A spin-1 Coulomb problem with Rashba coupling, in a Zeeman field

In effective atomic units, H = ½p² + 0.2(S_xp_y − S_yp_x) − 0.05S_z − 1/r, with spin-1 matrices S. Enclose E, the second level with J_z = L_z + S_z = 1 and even parity in z, in the 3D continuum.

Bounds, including intermediate ones, are rounded outwards (lower ones down, upper ones up), and each ε up to which W ≥ 0 is proved is rounded down. Gaps and percentages come from the printed numbers.

Without the attraction, H₀ has the lowest band ½p² − √((0.2p_y)² + (0.2p_x)² + 0.05²). At its minimum the spin lies along the field, and the energy is E₀ = −0.05.

Giving 0.36p² to the attraction puts its second level in this sector, n = 2, at −0.125/0.72. Then the band of H₀ − 0.36p² starts at −0.2²/0.56 − 0.28·0.05²/0.08 ≥ −0.0802. Together, E ≥ −0.2539.

To prove E ≥ ε, show that H − ε has at most one negative eigenvalue. For a share t of the kinetic energy, write H − ε = [t(p² + λ²)/2 − 1/r] + W. The bracket is diagonal in the Sturmians, which are Coulomb functions with the common exponent λ and ⟨1/r⟩ = 1. Its entries are tλn − 1, with n = radial nodes + ℓ + 1, so only the first few are negative. If W ≥ 0, then W ≥ WP(PWP)⁻¹PW for any projector P (Aronszajn), and with P on a few Sturmians that leaves a finite matrix.

Now P takes all Sturmians with n ≤ N. The upper bound is Rayleigh–Ritz's in the same shells, with its own λ, and both are checked in interval arithmetic.
N | functions | λ | t | lower | upper | gap/binding | seconds, given λ
2 | 3 | 0.6 | 0.7 | −0.203 | −0.175 | 0.20 | 0.009
3 | 7 | 0.6 | 0.669 | −0.1914 | −0.1880 | 0.024 | 0.01
5 | 19 | 0.6 | 0.66 | −0.1899486 | −0.1899398 | 6.3e-5 | 0.01
7 | 37 | 0.6 | 0.66 | −0.189945566 | −0.189945549 | 1.2e-7 | 0.01
The binding energy obeys 0.139945549 ≤ E₀ − E ≤ 0.139945566, and relative gaps use its lower end. The earlier lower bound falls short of the best upper one by 46% (shared kinetic energy).

Keeping only the lowest angular momenta, at N = 5 and the same λ, with t searched afresh:
max ℓ | its weight in ψ at N = 7 (uncertified) | lower | upper
0 | 0.9080 | −0.203 | −0.174
1 | 0.0827 | −0.1917 | −0.1878
2 | 0.0089 | −0.190002 | −0.189856
3 | 3.3e-4 | −0.1899505 | −0.1899356

At N = 5 and λ = 0.6, a small t leaves more Sturmians with tλn < 1, and a large t makes W ≥ 0 fail sooner:
t | 1/(tλ) | W ≥ 0 is proved up to ε = | lower
0.07 | 23.8 | −0.0626 | none found
0.2 | 8.33 | −0.0860 | none found
0.4 | 4.17 | −0.1241 | −0.189972
0.66 | 2.53 | −0.1883 | −0.1899486
0.82 | 2.03 | −0.2644 | −0.2644

The best Ritz function's moments (uncertified) are ⟨1/r⟩ ≈ 0.257, ⟨r⟩ ≈ 5.57, ⟨S_xp_y − S_yp_x⟩ ≈ −0.161 and ⟨S_z⟩ ≈ 0.905.

Other levels, bounded the same way:
sector | level | lower | upper | level − E ≥ | ≤
J_z = 0, even in z | 1 | −0.53893 | −0.53890 | −0.34899 | −0.34895
J_z = 2, even in z | 1 | −0.20135 | −0.20134 | −0.01141 | −0.01139
J_z = −1, even in z | 1 | −0.47273 | −0.47270 | −0.28279 | −0.28275
J_z = 1, even in z | 1 | −0.56853 | −0.56851 | −0.37859 | −0.37856

Varying a factor on the coupling:
factor | E₀ | binding at least | at most
0.3 | −0.05 | 0.12624 | 0.12625
0.7 | −0.05 | 0.13201 | 0.13202
1 | −0.05 | 0.13994 | 0.13995
1.4 | −0.05514 | 0.15111 | 0.15112